A moment bootstrap for the site-dependent Hubbard model on the chain at n = 5/8

Spin-½ electrons move on an infinite one-dimensional lattice with sites A and B in each cell. Each cell's bonds, with the far end's cell offset in brackets, are A–B, B–A(1). Each site has two bonds.

  H = −Σ_bonds t T_ij + Σ_sites U d_i,

with T_ij = Σ_σ (c†_iσ c_jσ + h.c.), n_i = n_i↑ + n_i↓ and d_i = n_i↑ n_i↓. Here t = 1; U = 8 on A; U = 0 on B. There are n = 5/8 electrons per site, or 5/4 per cell, and e is the ground-state energy per site. Which families of operators raise the lower bound on e most?

Bounds on e are rounded outwards (lower ones down, upper ones up). Gaps and percentages come from the rounded bounds.

For any operators O_a, the matrix ⟨O_a† O_b⟩ is positive semidefinite. The expectation values (moments) of a ground state averaged over the symmetries of H obey this. So the least energy of all symmetric moments that do, and that have the given density, is a lower bound, which a sum of squares certifies. Sites are named by position, so B1 is site B of cell 1. The equations of motion
  [c↑(A1), H] = −[c↑(B0) + c↑(B1)] + 8 n↓(A1) c↑(A1),
  [c↑(B0), H] = −[c↑(A0) + c↑(A1)]
suggest which O to try.

Positive density matrices on single bonds, kept throughout, give e ≥ −1.15097. At that optimum the amplitudes g = ⟨c†_i↑ c_j↑⟩ around site A have Σg² = 2 × 0.2964² ≈ 0.176, within Pauli's limit ⟨n↑⟩(1 − ⟨n↑⟩) = 0.264 × 0.736 ≈ 0.194. Operators are taken from windows: those of radius 0 to 4, counted in bonds, around the sites A0 B0 hold 2, 4, 6, 8 and 10 sites. Taking as O every c_i and c†_i in the largest window gives −1.07474. That optimum has Σg² = 2 × 0.2687² ≈ 0.144. The site is empty, spin up, spin down or doubly occupied with probabilities 0.37917, 0.31041, 0.31041 and 0.00001, for which Cauchy–Schwarz allows 0.31041(√0.37917 + √0.00001)² ≈ 0.119, so no state has these moments. Adding b_iσ = (2n_i,−σ − 1)c_iσ gives −1.00688. With windows of radius 0, 1, 2, 3 and 4 this bound is −1.15097, −1.05389, −1.03020, −1.01539 and −1.00688.

Upper bounds come from trial states. Uncorrelated sites, filled at random so as to minimize just the on-site terms, have energy 0. A Hartree–Fock state in a doubled cell (local spins up to 0.10, hardly any net spin) gives e ≤ −0.83278. Matrix-product states of bond dimension 16, 40 and 100 give e ≤ −0.92101, −0.92423 and −0.92482. A gap is the distance from a lower bound to −0.92482, relative to the energy 0.92482 gained over the uncorrelated sites.

Each round now tries every remaining family and keeps the best. One-site operators fill the window of radius 4, and the others that of radius 3, which has 7 bonds. Here a pair i, j is a bond; a triple i, j, k is any three connected sites; l is two bonds from i; ñ_i = n_i − 1; S is the spin. Adjoints and all spin components are included. The 3-site ρ is the density matrix of the sites A0 B0 A1 and B0 A1 B1. A ground state also has ⟨[H, O]⟩ = 0, which is tried for number-conserving O of low degree whose equation needs no new moments. Each entry is the rise of the rounded lower bound, in percent of the distance 0.08206 from −1.00688 to the upper bound, and 0 stands for anything under 0.05.
family | new moments at first | round 1 | round 2 | round 3 | round 4 | round 5 | round 6
{n_i, n_i², S_i, c†_i c_j} | 128 | 33.8 | 0.5 | 0.2 | 0.1 | 0 | 0
{c_i c_i, c_i c_j} | 44 | 0.2 | 0 | 0 | 0.1 | 0 | 0
ñ_i c_j | 88 | 37.6 | 3.0 | 2.5 | 1.4 | kept | kept
S_i c_j | 112 | 67.6 | kept | kept | kept | kept | kept
c†_i c_j c_j | 88 | 22.2 | 2.0 | 2.6 | kept | kept | kept
S_i S_j | 25 | 0 | 0 | 0 | 0 | 0 | 0
S_i b_j | 112 | 22.9 | 1.6 | 0.9 | 0.3 | 0.1 | 0.1
c†_i c_j c_k | 373 | 26.4 | 7.0 | kept | kept | kept | kept
S_i c_l | 100 | 8.7 | 5.5 | 2.1 | 1.1 | 0.7 | 0.5
3-site ρ | 94 | 60.6 | 4.9 | 1.7 | 0.7 | 0.1 | 0.1
⟨[H, O]⟩ = 0 | 0 | 19.3 | 3.3 | 2.3 | 1.3 | 1.2 | kept
Most of what 3-site ρ offered in round 1 is also supplied by S_i c_j. Most of what ñ_i c_j offered in round 1 is also supplied by S_i c_j.

In the ladder each row adds to those above it. The last columns are some uncertified means at one optimum. Sums and limits use their unrounded values.
added | moments | largest matrix | seconds for this solve alone | lower bound | gap | d_i on A | T_ij | S_i·S_j | Σg² | its Cauchy–Schwarz limit
bonds only | 14 | 4 | <0.1 | −1.15097 | 24% | 0.009 | 1.186 | −0.102 | 0.176 | 0.158
c_i | 26 | 10 | <0.1 | −1.07474 | 16% | 0.00001 | 1.075 | −0.112 | 0.144 | 0.119
b_i | 54 | 20 | <0.1 | −1.00688 | 8.9% | 0.001 | 1.011 | −0.113 | 0.128 | 0.136
S_i c_j | 166 | 34 | <0.1 | −0.95142 | 2.9% | 0.010 | 0.990 | −0.120 | 0.122 | 0.158
c†_i c_j c_k | 699 | 70 | 0.8 | −0.94570 | 2.3% | 0.010 | 0.985 | −0.117 | 0.121 | 0.158
c†_i c_j c_j | 914 | 84 | 1 | −0.94353 | 2.0% | 0.010 | 0.984 | −0.116 | 0.121 | 0.159
ñ_i c_j | 1165 | 98 | 2 | −0.94236 | 1.9% | 0.010 | 0.983 | −0.116 | 0.121 | 0.159
⟨[H, O]⟩ = 0 | 1165 | 98 | 2 | −0.94135 | 1.8% | 0.011 | 0.984 | −0.117 | 0.121 | 0.159
S_i c_l | 1520 | 110 | 3 | −0.94097 | 1.7% | 0.011 | 0.983 | −0.117 | 0.121 | 0.159
all the others at once | 2218 | 124 | 7 | −0.94074 | 1.7% | 0.011 | 0.983 | −0.117 | 0.121 | 0.159

From the bound −0.94097 after round 6, leaving out c_i costs 0.01441; b_i costs 0.00274; c†_i c_j c_k costs 0.00234; S_i c_j costs 0.00164; c†_i c_j c_j costs 0.00101; ⟨[H, O]⟩ = 0 costs 0.00083; ñ_i c_j costs 0.00079; S_i c_l costs 0.00038.

The gap 0.01592 of the best bound splits among the terms of H by the difference of their uncertified means:
term | coefficient per site | mean in the bound | in the best trial state | part of the gap
d_i on A | 4 | 0.01061 | 0.01029 | −0.0013
T_ij | −1 | 0.98317 | 0.96599 | 0.0172

Result: −0.94074 ≤ e ≤ −0.92482, a gap of 1.7%. The best mean-field energy found, −0.83278, is too high by 0.09204 to 0.10796.